Gap between bands 1 and 2 in the continuum model of graphene twisted by 2°, with a sublattice mass

Write wave vectors in the basis of two unit moiré reciprocal vectors, the second 60° anticlockwise of the first, so that G has integer entries and K = (1/3, 1/3). In one valley and in meV, layer 1 has 600 σ·p + 10 σz with p = k + G + K, and layer 2 has 600 σ·p with p = k + G − K. Tunnelling from 2 to 1 is T = Σ (80 + 110 σ·n) exp(iq·r), over q = (−1/3, −1/3), (2/3, −1/3), (−1/3, 2/3), where n is q's direction turned anticlockwise by 90°. Number the bands in order as …, −1, 1, …, continuing from the bare cones. Bound Δ = min E₂(k) − max E₁(k).

Bounds, including those on ‖W‖ and |k| below, are rounded outwards (lower ones down, upper ones up). Percentages and bounds on Δ come from the printed numbers.

T is 80 times one sum of three phases on its diagonal, and 110 times two others off it, and the three sums' squared sizes add up to 9. So W, which is all of H but the kinetic term, has ‖W‖ ≤ 3√(80² + 110²) + 10 ≤ 419.

H has no lowest level, so a truncated matrix A gives no bound by itself. In the window |E| < 330, and for |k| ≤ 0.578, an omitted wave keeps a margin d = 600(|G ± K| − 0.578) − 419 − 330. If every d is positive, the omitted block of H − E has an inverse between ±1/d, even while W is being switched on. So by the Schur complement, with N states kept, bands 1 and 2 lie between levels N/2 + 1 and N/2 + 2 of A − R and the same levels of A + R, where R = Σ W|p⟩⟨p|W/d over the omitted states. A bound counts only if it falls inside the window. Where a coarse search puts the edges:

states | least d | E₁ at Γ, in A | certified | E₂ at (1/6, −1/6), in A | certified
24 | 600(√(7/3) − 0.578) − 749 ≈ −179 | 137.36 | no bound | 168.11 | no bound
48 | 600(√(13/3) − 0.578) − 749 ≈ 153 | 136.67 | [135.8, 137.4] | 167.42 | [166.5, 168.1]
108 | 600(√(25/3) − 0.578) − 749 ≈ 636 | 136.662 | [136.661, 136.662] | 167.398 | [167.398, 167.399]

In A, E₁ is too high with 24 or 48 states, and E₂ is too high with 24 or 48 states. Threefold rotations leave 1/3 of the zone, a polygon with corners Γ = (0, 0), M′ = (1/2, −1/2), M = (0, 1/2), K′ = (2/3, −1/3) and K = (1/3, 1/3).

k | bare cones | E₁ | E₂
Γ | 346, 346 | [136.6, 136.7] | [185.3, 185.4]
M′ | 173, 173 | [56.8, 56.9] | [233.4, 233.5]
K | 0, 346 | [0.9, 1.1] | [281.0, 281.1]
K′ | 0, 346 | [6.2, 6.3] | [280.9, 281.0]

A is affine in k. On a triangle, the top Ritz value of A + R in the centre's states up to band 1 is convex, and so greatest at a corner. Six triangles give E₁ ≤ 165.7:

corners | top Ritz value there
Γ, M, (1/6, 1/6) | 165.7, 89.1, 79.0
Γ, (1/3, −1/6), K | 165.4, 90.6, 70.1
Γ, M′, (1/3, −1/6) | 165.7, 89.1, 79.2
(1/6, 1/6), M, K | 80.2, 84.1, 12.0
(1/3, −1/6), M′, K′ | 80.4, 84.2, 16.1
(1/3, −1/6), K′, K | 76.1, 51.3, 103.9

For E₂, add to A − R a large multiple of the projector on the centre's states up to band 1. By its rank, the least eigenvalue is still at most the level that bounds E₂. That is concave, and so least at a corner. Six triangles give E₂ ≥ 135.0:

corners | least eigenvalue there
Γ, M, (1/6, 1/6) | 135.0, 173.2, 199.1
Γ, (1/3, −1/6), K | 139.5, 194.1, 218.4
Γ, M′, (1/3, −1/6) | 135.0, 173.1, 199.0
(1/6, 1/6), M, K | 191.8, 201.2, 273.9
(1/3, −1/6), M′, K′ | 191.7, 201.2, 273.8
(1/3, −1/6), K′, K | 204.5, 239.9, 190.8

Conversely, E₁ ≥ 136.66155 at Γ and E₂ ≤ 167.26844 at about (0.181, −0.181), found by the bisection below, so Δ ≤ 30.60689. The slack is the distance to that, as a share of its size. Now bisect the worst cell repeatedly, each half keeping its parent's bound if that is better.

triangles | max E₁ ≤ | min E₂ ≥ | Δ ≥ | slack | time
6 + 6 | 165.7 | 135.0 | −30.7 | 200% | 0.2 s
24 + 24 | 139.8 | 161.5 | 21.7 | 29% | 1.0 s
100 + 100 | 136.662 | 167.217 | 30.555 | 0.17% | 4.3 s
100 + 400 | 136.66178 | 167.26816 | 30.60638 | 0.0017% | 11 s

So 30.60638 ≤ Δ ≤ 30.60689 meV. Discarding the cells whose bounds rule them out puts the maximum within 0.0023 of Γ and the minimum within 0.004 of (0.181, −0.181), up to symmetry, so the gap is indirect.